Weighted cluster bounds for the attractive Hubbard model on the plaquette ladder at n = 1

Spin-½ electrons move on an infinite one-dimensional lattice with sites A, B, C and D in each cell. Each cell's bonds, with the far end's cell offset in brackets, are of three types:
  α (in plaquettes): A–B, C–D, with t = 1
  β (in plaquettes): A–C, B–D, with t = 1
  γ (between plaquettes): B–A(1), D–C(1), with t = 0.3
Each site has three bonds.

  H = −Σ_bonds t T_ij + Σ_sites (U/2) q_i²,

with T_ij = Σ_σ (c†_iσ c_jσ + h.c.) and q_i = n_i − 1. Here U = −1. There is n = 1 electron per site, and e is the ground-state energy per site. How well do clusters of 2 to 8 sites, and stars, bound e from below?

Bounds are rounded outwards (lower ones down, upper ones up), and levels are rounded down unless marked “about”. Unless stated otherwise, gaps and percentages come from the printed numbers.

Single bonds. Sharing each site's terms equally among its bonds writes H as a sum of two-site operators h.
  α, 2 per cell: h = −T_12 − (1/6)(q_1² + q_2²). With N = 0 to 4 electrons the lowest levels are −1/3, −7/6, −1/6 − (1/6)√145 ≥ −2.1736, −7/6 and −1/3.
  β, 2 per cell: the same h as α.
  γ, 2 per cell: h = −0.3 T_12 − (1/6)(q_1² + q_2²). The levels are −1/3, −7/15, −1/6 − (1/30)√349 ≥ −0.7894, −7/15 and −1/3.
The minima add, so e ≥ [2 × (−2.1736) + 2 × (−2.1736) + 2 × (−0.7894)]/4 = −2.5683.

Stars. Give each site its own terms and half of each of its bonds. Its neighbours then enter through a single orbital 2, with hopping ½√(Σt²).
  Σt² = 2 × 1² + 0.3², so h = −√0.5225 T_12 − 0.5 q_1², with lowest levels −0.5, −0.25 − 0.15√26 ≥ −1.0149, −0.25 − 0.05√861 ≥ −1.7172, −0.25 − 0.15√26 ≥ −1.0149 and −0.5 for N = 0 to 4.
So e ≥ 4 × (−1.7172)/4 = −1.7172.

Upper bounds come from trial states. Uncorrelated sites, filled at random so as to minimize just the on-site terms, have energy −0.5. A Hartree–Fock state (densities that differ by up to 0.86 on equivalent sites) gives e ≤ −1.3692. Matrix-product states of bond dimension 16, 40 and 100 give e ≤ −1.3653, −1.3799 and −1.3842. A gap is the distance from a lower bound to −1.3842, relative to the energy −0.5 + 1.3842 = 0.8842 gained over the uncorrelated sites.

Anderson's clusters. Averaging a ground state over the lattice's symmetries keeps its energy and gives equivalent terms equal means. All sites are equivalent. So if a cluster operator h has the same total coefficient, for each type of term, as one cell of H, then 4e = ⟨h⟩, which is at least the lowest level λ of h over all sectors of particle number and Sᶻ. Particle–hole symmetry makes a chemical potential unnecessary. A cluster's means refer to the lowest state of h, or to a mixture if there are several. Several clusters (I, II, …) may share h, and then their λ add. In equal sharing, each of them counts once for every symmetric copy that it has per cell. The table gives the lower bound on e when each total is shared equally, and when the shares are optimized. Sites are named by position, so B1 is site B of cell 1.
row | sites | shape | bonds | largest sector | equal weights | optimized | gap | seconds
(a) | A0 B0 C0; B0 D0 A1 | path; path | 1α 1β; 1β 1γ | 9 | −2.0171 | −1.9084 | 59% | 0.1
(b) | A0 B0 D0 A1 | star | 1α 1β 1γ | 36 | −1.7943 | −1.7172 | 38% | <0.1
(c) | A0 B0 C0 D0 A1 | 4-ring, one dangling site | 2α 2β 1γ | 100 | −1.5267 | −1.4919 | 12% | 0.2
(d) | A0 B0 C0 D0 A1 C1 | two 4-rings | 2α 3β 2γ | 400 | −1.6504 | −1.4732 | 10% | 0.3
(e) | A0 B0 C0 D0 A1 B1 C1 | two 4-rings, one dangling site | 3α 3β 2γ | 1225 | −1.5249 | −1.4421 | 6.5% | 2
(f) | A0 B0 C0 D0 A1 B1 C1 D1 | three 4-rings | 4α 4β 2γ | 4900 | −1.4472 | −1.4262 | 4.8% | 3
With equal weights (d) loses to some smaller cluster. Optimized, (e) with 7 sites beats every equal-weight row.

Number the sites as listed, from 1. Row (a) has bonds α 12, β 13 in I and β 12, γ 13 in II. Its optimized weights round to
  h on I = −2 T_12 − 1.54 T_13 − 1.4 q_1² − 0.21 q_2² + 0.07 q_3².
  h on II = −0.46 T_12 − 0.6 T_13 − 0.42 q_1² + 0.02 q_2² − 0.06 q_3².
With 0, 1, 2, … electrons the lowest levels are about −1.54, −3.40, −5.875, −5.874, −5.875, −3.40, −1.54 on I; −0.46, −1.02, −1.759, −1.759, −1.759, −1.02, −0.46 on II. The proved minima give e ≥ [−5.8746 − 1.7588]/4 ≥ −1.9084.

Row (c) has bonds α 12 34, β 13 24, γ 25. Its optimized weights round to
  h = −1.22 T_12 − 0.78 T_34 − 0.78 T_13 − 1.22 T_24 − 0.6 T_25 − 1.5 q_2² − 0.62 q_3² + 0.12 q_5².
The levels are about −2.00, −3.59, −5.49, −5.74, −5.967, −5.967, −5.967, −5.74, −5.49, −3.59, −2.00. The proved minimum gives e ≥ −5.9674/4 ≥ −1.4919.

Row (d) has bonds α 12 34, β 13 24 56, γ 25 46. Its optimized weights round to
  h = −2(T_12 + T_34)/2 − 0.8 T_13 − 1.12 T_24 − 0.08 T_56 − 0.6(T_25 + T_46)/2 − 0.79(q_1² + q_3²)/2 − 1.29(q_2² + q_4²)/2 + 0.08(q_5² + q_6²)/2.
The levels are about −2.00, −3.48, −5.26, −5.43, −5.61, −5.72, −5.893, −5.72, −5.61, −5.43, −5.26, −3.48, −2.00. The proved minimum gives e ≥ −5.8926/4 ≥ −1.4732.

Row (f) has bonds α 12 34 56 78, β 13 24 57 68, γ 25 47. In its certificate, h is the sum over rows of the coefficient times the average of the operators.
operators | equal share | mean at equal shares (uncertified) | optimized coefficient, rounded
T_ij on β bonds, total −2:
  T_13, T_68 | 1/2 | 1.25 | −0.69
  T_24, T_57 | 1/2 | 0.71 | −1.31
q_i², total −2:
  q_1², q_3², q_6², q_8² | 1/2 | 0.60 | −0.41
  q_2², q_4², q_5², q_7² | 1/2 | 0.60 | −1.59
The terms that leave no choice add −2(T_12 + T_34 + T_56 + T_78)/4 − 0.6(T_25 + T_47)/2.
The levels are about −2.00, −2.92, −3.98, −4.66, −5.42, −5.47, −5.61, −5.62, −5.704, −5.62, −5.61, −5.47, −5.42, −4.66, −3.98, −2.92, −2.00. The proved minimum gives e ≥ −5.7045/4 ≥ −1.4262. Equal weights let ⟨T_13⟩ exceed ⟨T_24⟩ by 0.54, and the optimum brings both to about 0.97.

Reweighting (f) gains 0.0210, or 33% of its gap at equal weights. By the unrounded bounds of separate runs, reweighting only T_ij gives 78% of that gain and only q_i² gives under 1%.

The gap 0.0420 of (f) splits among the terms of H by the difference of their uncertified means:
term | coefficient per site | mean in the bound | in the best trial state | part of the gap
T_ij on α bonds | −0.5 | 1.0003 | 1.0347 | −0.017
T_ij on β bonds | −0.5 | 0.9734 | 0.9164 | 0.029
T_ij on γ bonds | −0.15 | 0.9144 | 0.6316 | 0.042
q_i² | −0.5 | 0.6043 | 0.6279 | −0.012

Result: −1.4262 ≤ e ≤ −1.3842, a gap of 4.8%. The lower bound comes from row (f), as worked above. The best mean-field energy found, −1.3692, is too high by 0.0150 to 0.0570.